Choosing moments to bound the energy of an acyclic C₁₂H₁₄ non-Kekulé diradical in the Hubbard model

The molecule is C₁₂H₁₄, with the SMILES [CH2]C([CH2])=CC(C=C)=CC=CC=C. Its 12 carbons, numbered in that order, have one π orbital each, and the 11 bonds are 1–2–3, 4–5–6–7, 8–9–10–11–12, 2–4 and 5–8. The Hamiltonian is H = −t Σ hᵢⱼ + U Σ nᵢ↑nᵢ↓, where hᵢⱼ = Σσ (c†ᵢσ cⱼσ + h.c.) hops along a bond. Here t = 1 and U = 2, so energies are in units of t.

E₀ is the lowest energy of this finite lattice model with 12 π electrons. Which of nine families of constraints raise a lower bound on it most cheaply?

Bounds are rounded outwards (lower ones down, upper ones up). Unless stated otherwise, gaps and percentages come from the printed numbers.

The Hückel levels are ±2.112, ±1.732, ±1.496, ±1, ±0.548 and 0 (twice), so 12 free electrons leave an open shell, with two in the two orbitals at 0, at a total of −13.78. With the interaction, the best determinant found, with Sᶻ = 1, gives E₀ ≤ −8.4451, and a Lanczos vector of spin 1 over 853,776 determinants gives E₀ ≤ −9.1382. Their difference, 0.6931, serves as the correlation energy.

A ground state makes the matrix ⟨A†B⟩ positive semidefinite for A, B in any list of operators, and has ⟨A†(Σnᵢ − 12)⟩ = 0, so the least ⟨H⟩ under these conditions is a lower bound. The first list has 1, cᵢσ, nᵢ, nᵢ↑nᵢ↓, cᵢ↑cᵢ↓, the spins Sᵢ and their adjoints. Averaging over spin rotations, particle–hole conjugation and the symmetry (1↔3) leaves 265 unknown moments, and the bound is −13.7770, which up to rounding is no better than dropping the interaction. No state has the optimal moments found. They make atom 6 empty, single and double with probabilities p₀ = 0.000, p₁ = 1.000 and p₂ = 0.000, for which Cauchy–Schwarz limits √(⟨h₅₆⟩² + ⟨h₆₇⟩²) to √(8p₁)(√p₀ + √p₂) = 0.00, yet they have √(0.829² + 1.811²) = 1.99.

At atom 2 the equations of motion are
  [c₂↑, H] = −c₁↑ − c₃↑ − c₄↑ + 2n₂↓c₂↑,
  [n₂↓c₂↑, H] = 2n₂↓c₂↑ − (n₂↓c₁↑ − S⁻₂c₁↓ + c†₁↓c₂↑c₂↓) − (n₂↓c₃↑ − S⁻₂c₃↓ + c†₃↓c₂↑c₂↓) − (n₂↓c₄↑ − S⁻₂c₄↓ + c†₄↓c₂↑c₂↓).
They suggest some of these nine candidates, each taken together with adjoints, spin-rotated images and i ↔ j:
- Hubbard operators: nᵢ↓cᵢ↑ on the 12 atoms
- bond hops: c†ᵢσ cⱼσ′ on the 11 bonds
- spin-dressed electrons: Sᶻᵢcⱼ↑ + S⁻ᵢcⱼ↓ on the 11 bonds
- charge-dressed electrons: nᵢcⱼ↑ on the 11 bonds
- pair-dressed holes: c†ⱼ↓cᵢ↑cᵢ↓ on the 11 bonds
- spin twists: Sᵢ×Sⱼ on the 11 bonds
- assisted hops: Σσ (nᵢ,−σ − ½)c†ᵢσ cⱼσ on the 11 bonds
- distant hops: c†ᵢσ cₖσ′ on the 12 pairs i, k two bonds apart
- two-site density matrices: ρ ⪰ 0 on the 11 bonds

Each round tries every candidate left. The table gives the share of the remaining gap that it closes, and in brackets the moments that it adds. Of those that close at least 2% and a third of the round's largest share, the best per added moment is kept. A row ends when its family is kept. We stop after six rounds. Figures for sets whose bounds aren't printed use unrounded values.

candidate | round 1 | round 2 | round 3 | round 4 | round 5 | round 6
Hubbard operators | 85% (81) | 77% (71)
bond hops | 83% (264) | 75% (264) | 14% (264) | 14% (253) | 13% (323)
spin-dressed electrons | 0% (182) | 50% (172) | 60% (263)
charge-dressed electrons | 59% (182) | 37% (172) | 18% (263) | 10% (403) | 7% (403) | 6% (392)
pair-dressed holes | 52% (162) | 26% (162) | 12% (253) | 10% (414) | 7% (414) | 8% (392)
spin twists | 0% (46) | 20% (46) | 3% (46) | 6% (46)
assisted hops | 44% (537) | 28% (527) | 0% (527) | 0% (527) | <0.1% (527) | 8% (505)
distant hops | 0% (405) | 10% (405) | 1% (384) | 13% (353) | 9% (353) | 11% (322)
two-site density matrices | 36% (10)

round | added | moments | largest block | seconds for the kept set | E₀ ≥ | gap/correlation energy
1 | two-site density matrices | 275 | 12 | 0.3 | −12.0937 | 426%
2 | Hubbard operators | 346 | 22 | 0.3 | −9.8215 | 99%
3 | spin-dressed electrons | 609 | 42 | 0.6 | −9.4148 | 40%
4 | spin twists | 655 | 42 | 0.7 | −9.3991 | 38%
5 | bond hops | 978 | 42 | 1.1 | −9.3661 | 33%
6 | distant hops | 1300 | 42 | 2.0 | −9.3406 | 29%

The spin-dressed electrons work together with the two-site density matrices: they raise the bound by under 0.001 in round 1, but by 1.464 in round 2. Once the Hubbard operators are in, the gain from bond hops falls from 2.210 to 0.095. Leaving one family out of the final set multiplies its gap by 1.05 (two-site density matrices), 1.43 (Hubbard operators), 1.64 (spin-dressed electrons), 1.03 (spin twists), 1.17 (bond hops) and 1.13 (distant hops).

Here are some uncertified moments of the optima found, beside the symmetry-averaged trial state's. Some spin correlations are left out.

moment | round 1 | round 2 | round 6 | trial state
⟨n₁↑n₁↓⟩ | 0.048 | 0.069 | 0.094 | 0.100
⟨n₂↑n₂↓⟩ | 0.048 | 0.177 | 0.182 | 0.188
⟨n₄↑n₄↓⟩ | 0.044 | 0.114 | 0.145 | 0.157
⟨n₅↑n₅↓⟩ | 0.049 | 0.162 | 0.178 | 0.189
⟨n₆↑n₆↓⟩ | 0.100 | 0.151 | 0.163 | 0.164
⟨h₁₂⟩ | 1.169 | 1.172 | 1.130 | 1.150
⟨h₂₄⟩ | 1.082 | 0.919 | 0.947 | 0.893
⟨h₄₅⟩ | 1.121 | 1.159 | 1.186 | 1.207
⟨h₅₆⟩ | 1.139 | 0.880 | 0.823 | 0.783
⟨h₅₈⟩ | 1.067 | 1.020 | 1.053 | 1.050
⟨S₁·S₂⟩ | – | – | −0.238 | −0.241
⟨S₂·S₄⟩ | – | – | −0.155 | −0.132
⟨S₄·S₅⟩ | – | – | −0.240 | −0.239
⟨S₅·S₆⟩ | – | – | −0.110 | −0.093

The mean occupations per one-electron orbital, each rounded on its own, are:

level | round 1 | round 2 | round 6 | trial state
−2.112 | 1.995 | 1.973 | 1.960 | 1.957
−1.732 | 1.993 | 1.961 | 1.947 | 1.944
−1.496 | 1.981 | 1.948 | 1.935 | 1.933
−1.000 | 1.983 | 1.894 | 1.902 | 1.904
−0.548 | 1.972 | 1.739 | 1.831 | 1.840
0.000 | 1.000 | 1.000 | 1.000 | 1.000
0.548 | 0.028 | 0.261 | 0.169 | 0.160
1.000 | 0.017 | 0.106 | 0.098 | 0.096
1.496 | 0.019 | 0.052 | 0.065 | 0.067
1.732 | 0.007 | 0.039 | 0.053 | 0.056
2.112 | 0.005 | 0.027 | 0.040 | 0.043

With the multipliers checked in interval arithmetic, the families kept give −9.3406 ≤ E₀ ≤ −9.1382. For other values of U, here is the bracket with the first list and Hubbard operators, and the share of it that one more family closes.

U | 1 | 4 | 8 | 16
E₀ ≤ | −11.219 | −6.267 | −3.592 | −1.873
E₀ ≥ | −11.555 | −7.383 | −4.725 | −2.627
bond hops | 1% | 13% | 9% | 5%
spin-dressed electrons | 61% | 56% | 57% | 60%
charge-dressed electrons | 14% | 19% | 20% | 16%
pair-dressed holes | 10% | 8% | 5% | 2%
spin twists | 0% | 0% | 0% | 0%
assisted hops | 0% | 0% | 0% | 0%
distant hops | 0% | 0% | 0% | 0%
two-site density matrices | 0% | 0% | 0% | 0%